Temple and Schur bounds for Fe₃Mo as a sulfide-bridged chain

Sites 1, 4 are Fe²⁺ (s = 2); site 2 is Mo³⁺ (s = 3/2); site 3 is Fe³⁺ (s = 5/2). H = Σ J Sᵢ·Sⱼ over 3 bonds (model values, cm⁻¹):
J = 300 on 2–3
J = 170 on 3–4
J = 70 on 1–2
Bound E(S), the lowest energy of total spin S, and find the ground state's spin.

Bounds are rounded outwards (lower ones down, upper ones up), and the squared elements w and the terms of Schur's sum are rounded up. Errors and differences come from the printed numbers.

With S(…) summing spins, H is H₀ = 170 S(2,4)·S₃ plus V = 70 S₁·S₂ + 130 S₂·S₃. If S(2,4) and S(2,3,4) have spins a and b, H₀ has Kambe's levels ε = −85 a(a+1) + 85 b(b+1) − 743.75. Piece by piece,
  70 S₂·S(1,3) ≥ −70×(3/2)×(9/2 + 1) = −577.5
  60 S₂·S₃ ≥ −60×(3/2)×(5/2 + 1) = −315
Pairs in several pieces get their full J: 70 + 60 = 130 on 2–3. So V ≥ −577.5 − 315 = −892.5.

By Weyl, a sector's nth level is at least its nth ε − 892.5; ρ is this bound for n = 2. Its first Kambe state has ⟨H⟩ = η ≥ E, where each bond of V adds J × projection factors × the dot product of the groups it joins. V's squared elements w to other states follow from 6j symbols, and only nonzero ones are listed. Temple gives E ≥ η − Σw/(ρ − η) if η < ρ. The Schur complement gives E ≥ L if L < ρ and Σ w/(ε − 892.5 − L) ≤ η − L.

S = 1, 11 multiplets: (a, b) = (7/2, 1) at ε = −1912.5, (7/2, 2) at −1572.5, (5/2, 1) at −1317.5, (7/2, 3) at −1062.5, …
  η = −1912.5 + 70×(27/28)×(−3) + 130×(3/7)×(−45/4) = −38385/14, between −2741.79 and −2741.78, and ρ = −2465.
  To (7/2, 2) at −1572.5: w = 70²×729/784 < 4557
  To (5/2, 1) at −1317.5: w = (3×70 − 2×130)²×10/49 < 510.3
  To (5/2, 2) at −977.5: w = 70²×3/49 = 300
  Temple: E ≥ −2741.79 − 5367.3/276.78 ≥ −2761.2.
  Schur: L = −2758.6 works, as 4557/293.6 + 510.3/548.6 + 300/888.6 ≤ 15.53 + 0.94 + 0.34 = 16.81 ≤ 16.81.

S = 2, 15 multiplets: (a, b) = (7/2, 1) at ε = −1912.5, (7/2, 2) at −1572.5, (5/2, 0) at −1487.5, (5/2, 1) at −1317.5, …
  η = −1912.5 + 70×(27/28)×(−1) + 130×(3/7)×(−45/4) = −36495/14, between −2606.786 and −2606.785, and ρ = −2465.
  To (7/2, 2) at −1572.5: w = 70²×243/112 < 10632
  To (5/2, 0) at −1487.5: w = 70²×16/7 = 11200
  To (5/2, 1) at −1317.5: w = (70 − 2×130)²×10/49 < 7367.4
  To (5/2, 2) at −977.5: w = 70²×1/7 = 700
  Temple: E ≥ −2606.786 − 29899.4/141.785 ≥ −2817.7, worse than Weyl's −2805.
  Schur: L = −2702.2 works, as 10632/237.2 + 11200/322.2 + 7367.4/492.2 + 700/832.2 ≤ 44.823 + 34.762 + 14.969 + 0.842 = 95.396 ≤ 95.414.

S = 3, 16 multiplets: (a, b) = (7/2, 1) at ε = −1912.5, (7/2, 2) at −1572.5, (5/2, 1) at −1317.5, (7/2, 3) at −1062.5, …
  η = −1912.5 + 70×(27/28)×2 + 130×(3/7)×(−45/4) = −16830/7, between −2404.29 and −2404.28, and ρ = −2465.
  To (7/2, 2) at −1572.5: w = 70²×243/98 = 12150
  To (5/2, 1) at −1317.5: w = (70 + 130)²×40/49 < 32654
  To (5/2, 2) at −977.5: w = 70²×8/49 = 800
  Temple fails, as η ≥ ρ.
  Schur: L = −2589.3 works, as 12150/124.3 + 32654/379.3 + 800/719.3 ≤ 97.75 + 86.1 + 1.12 = 184.97 ≤ 185.01.

Diagonalization certifies −2751.8285 ≤ E(1) ≤ −2751.8284. Errors from that upper end, relative to η − E ≈ −2741.78 + 2751.8284 = 10.0484, with Schur and Ritz keeping the lowest Kambe states exactly:
  Weyl: ≥ −2805 (529%)
  Temple: ≥ −2761.2 (93%)
  1 state: ≥ −2758.6 (67%), ≤ −2741.78 (100%)
  2 states: ≥ −2752.65 (8.2%), ≤ −2750.88 (9.4%)
  3 states: ≥ −2751.856 (0.27%), ≤ −2751.774 (0.54%)
  5 states: ≥ −2751.8296 (0.012%), ≤ −2751.8267 (0.017%)
Second-order perturbation theory, −2741.78 − 4557/340 − 510.3/595 − 300/935 ≈ −2756.4, is too low by 45% of η − E.

For other spins Weyl gives E(0) ≥ −2465 from (7/2, 2), E(4) ≥ −2465 from (7/2, 2), E(5) ≥ −1955 from (7/2, 3), and no less for the rest. So S = 1 is lowest, by between −2702.2 + 2751.8284 = 49.6284 and −2606.785 + 2751.8285 = 145.0435 cm⁻¹.